The saturation field of the spin-½ Ising–Heisenberg J₁–J₂ chain

Each site n ∈ ℤ has a spin Sₙ of length ½ (ħ = 1), and

H = H₀ − h Sᶻ_total, with H₀ = Σₙ [SᶻₙSᶻₙ₊₁ + 0.5 Sₙ·Sₙ₊₂].

Bracket h_sat, the least h at which the polarized state is a ground state.

Upper bounds are rounded up, after adding a tiny safety margin.

The polarized state has ⟨H₀⟩ = 1/4 + 0.5 × 1/4 = 0.375 per site. A magnon (one spin lowered by a step) of momentum k costs h + T(k), with T(k) = −1.5 + 0.5 cos 2k.

With u = cos k, h + T = h + u² − 2. This is h − 1 at k = 0 and h − 1 at k = π. Over all k, the largest root in h occurs at cos k = 0. Below it a magnon lowers the energy, so h_sat ≥ h₁ = 2, where h + T = u².

For each spin let ν = ½ − Sᶻ and β = S⁺. Then, summing the quadratic form over sites, H = const + β†(h + T)β + V, with

V = Σₙ [νₙνₙ₊₁ + 0.5 νₙνₙ₊₂].

At h = 2, with |A|² = A†A, β†(h + T)β = Σₙ [(1/4) |S⁺ₙ + S⁺ₙ₊₂|²]. Every part is nonnegative at h₁, so h_sat = h₁ exactly.

For comparison, H is the sum of the translates of

K = (1/2) (Sᶻ₁Sᶻ₂ + Sᶻ₂Sᶻ₃ + S₁·S₃) − h[(1/3) (Sᶻ₁ + Sᶻ₂ + Sᶻ₃)],

whose polarized state lies below all its states with 1, 2 and 3 magnons beyond h ≈ 2.25000, 1.125 and 0.000, so h_sat ≤ 2.25001. Adding to K the best terms that cancel between translates gives 2.00001.

With coupling g on Sₙ·Sₙ₊₂, the cluster S₁…S₅ confirms each h₁ as h_sat to 0.00001:

g | h₁ | reached at
−0.5 | 1 | k = 0
0.25 | 1.5 | cos k = 0
0.75 | 2.5 | cos k = 0
1 | 3 | cos k = 0
1.5 | 4 | cos k = 0
2 | 5 | cos k = 0